The occupation of 5π in triplet KP from energy bounds alone

KP has a bond of 3.06 Å, with z pointing from K to P. Ĥ is the Coulomb Hamiltonian of 6 electrons (28 more are frozen) in 9 orbitals: 9σ² 10σ² 4π² of Hartree–Fock (ROHF) in def2-TZVP, and the 5 virtual combinations with the largest summed exchange integrals with them. Its rounded integrals define a finite-basis problem, not the continuum one. Energies are in mEh, with totals counted from E(ROHF) = −939.868 Eh. The spin-averaged Fock levels are 9σ −598 (91% on P), 10σ −216 (92% on P), 4π −67 (97% on P), 5π 707, 11σ 713 and 1δ 719. Percentages are uncertified weights of orbitals on atoms and, below, of vectors in excitations i → a of the ROHF determinant (only the largest are listed).

ψ is the lowest of 852 ³A₂ states (in C₂v), and A is the occupation of 5π, the number of electrons in that shell. Operators are projected on these states. Enclose ⟨A⟩ in ψ from the concavity of the lowest energy of Ĥ + λA, using a sharp floor under the second level and these trial states, found anew at each λ in fixed orbitals: configuration interaction truncated by excitation rank. Bounds are rounded outwards. Widths are taken from the printed bounds; other table entries, intermediate steps and diagnostics use unrounded values.

As exceptions, the worked example's bounds on ⟨A⟩, its δ, each λ* and ratios quoted in the text come from the printed numbers. The Ritz bound U is rounded up, and Temple's L down.

The ROHF value is 0. A's spectrum lies between A₋ = 0 and A₊ = 4. With ψ as a trial state, the lowest ³A₂ level of Ĥ + λA obeys E₀(λ) ≤ E₀(0) + λ⟨A⟩. So ⟨A⟩ is enclosed by a Ritz bound U ≥ E₀(0) and Temple's L = E − σ²/(β − E) ≤ E₀(±λ), where E and σ are a trial state's mean energy and spread. β is the second level (at λ = 0, 49% 10σ → 11σ) rounded down, and is proved by an untimed Cholesky factorization after lifting the lowest state. λ is in mEh.

CISDT (398 functions) has U = −64.48. At λ = 500, L = −54.893 − 31.542²/(484 + 54.893) ≈ −56.74, so ⟨A⟩ ≥ (−56.74 + 64.48)/500 ≈ 0.015. At λ = −200, L = −71.578 − 43.415²/(299 + 71.578) ≈ −76.67, so ⟨A⟩ ≤ (−64.48 + 76.67)/200 ≈ 0.061.
λ | E | σ | β | L | ⟨A⟩
−1000 | −1190.93 | 159 | −1176 | −2884.79 | ≤ 2.821
−500 | −96.75 | 65.6 | −15 | −149.46 | ≤ 0.170
−200 | −71.58 | 43.4 | 299 | −76.67 | ≤ 0.061
−100 | −67.63 | 40.4 | 397 | −71.15 | ≤ 0.067
−50 | −65.98 | 39.2 | 441 | −69.01 | ≤ 0.091
0 | −64.49 | 38.1 | 464 | −67.24 | –
100 | −61.91 | 36.3 | 475 | −64.37 | ≥ 0.001
200 | −59.74 | 34.8 | 479 | −61.99 | ≥ 0.012
500 | −54.89 | 31.5 | 484 | −56.74 | ≥ 0.015
1000 | −49.88 | 28.4 | 488 | −51.38 | ≥ 0.013
2000 | −44.62 | 25.4 | 491 | −45.83 | ≥ 0.009

Summed over excited states, the uncertified curvature −E₀″(0) is χ = 2×0.0461²/918 (65% 9σ 10σ → 4π 5π) + 2×0.0649²/1001 (55% 9σ 10σ → 4π 5π) + 2×0.0523²/1254 (42% 10σ 4π → 5π 11σ) + 2×0.128²/1492 (28% 10σ 4π → 5π 1δ) + … ≈ 5.87×10⁻⁵. If the uncertainty δ = U − L(0) = 2.76 and χ stayed constant, ±λ would give a width of 2δ/λ + χλ, which is least, 0.036, at λ* = √(5.52/(5.87×10⁻⁵)) ≈ 310. Of the actual 0.046, rounding aside, about 54% comes from the errors of L, 38% from curvature and the rest from the error of U. Upper bounds E cannot replace L: doing so at λ = ±20 would claim [0.02777, 0.02888], and miss the true 0.02925.

For each trial space, trying round λ in a range set by λ*, the excitation gap and A's spread, and with the width in units of 0.0293, the distance from ROHF's 0 to the uncertified true 0.0293:
trial | dimension | ms each | δ | λ* | best λ tried | lower | upper | width
ROHF | 1 | <0.1 | 190 | 2500 | 5000, −200 | A₋ | 1.6 | 55
CIS | 15 | 0.3 | 150 | 2300 | 5000, −200 | A₋ | 1.2 | 41
CISD | 108 | 0.7 | 9.9 | 580 | 1000, −200 | 0.00 | 0.12 | 4.1
CISDT | 398 | 8 | 2.8 | 310 | 500, −200 | 0.015 | 0.061 | 1.6
CISDTQ | 720 | 34 | 0.058 | 44 | ±50 | 0.0267 | 0.0322 | 0.19
CISDTQ5 | 840 | 56 | 0.0042 | 12 | ±10 | 0.0285 | 0.0300 | 0.051

From CISDT to CISDTQ5, δ shrinks 670-fold and the width 31-fold. The largest changes of occupation from ROHF are 9σ −0.033, 10σ −0.031, 5π +0.029, 11σ +0.016 and 1δ +0.026 (uncertified).

Varying K–P, with new orbitals, CISDTQ5 gives:
K–P | ROHF value | β − U | δ | λ | lower | upper
2.70 Å | 0 | 530 | 0.0043 | ±10 | 0.0295 | 0.0311
3.06 Å | 0 | 529 | 0.0042 | ±10 | 0.0285 | 0.0300
3.60 Å | 0 | 527 | 0.0039 | ±10 | 0.0269 | 0.0284
4.10 Å | 0 | 525 | 0.0036 | ±10 | 0.0259 | 0.0272
4.90 Å | 0 | 525 | 0.0034 | ±10 | 0.0248 | 0.0261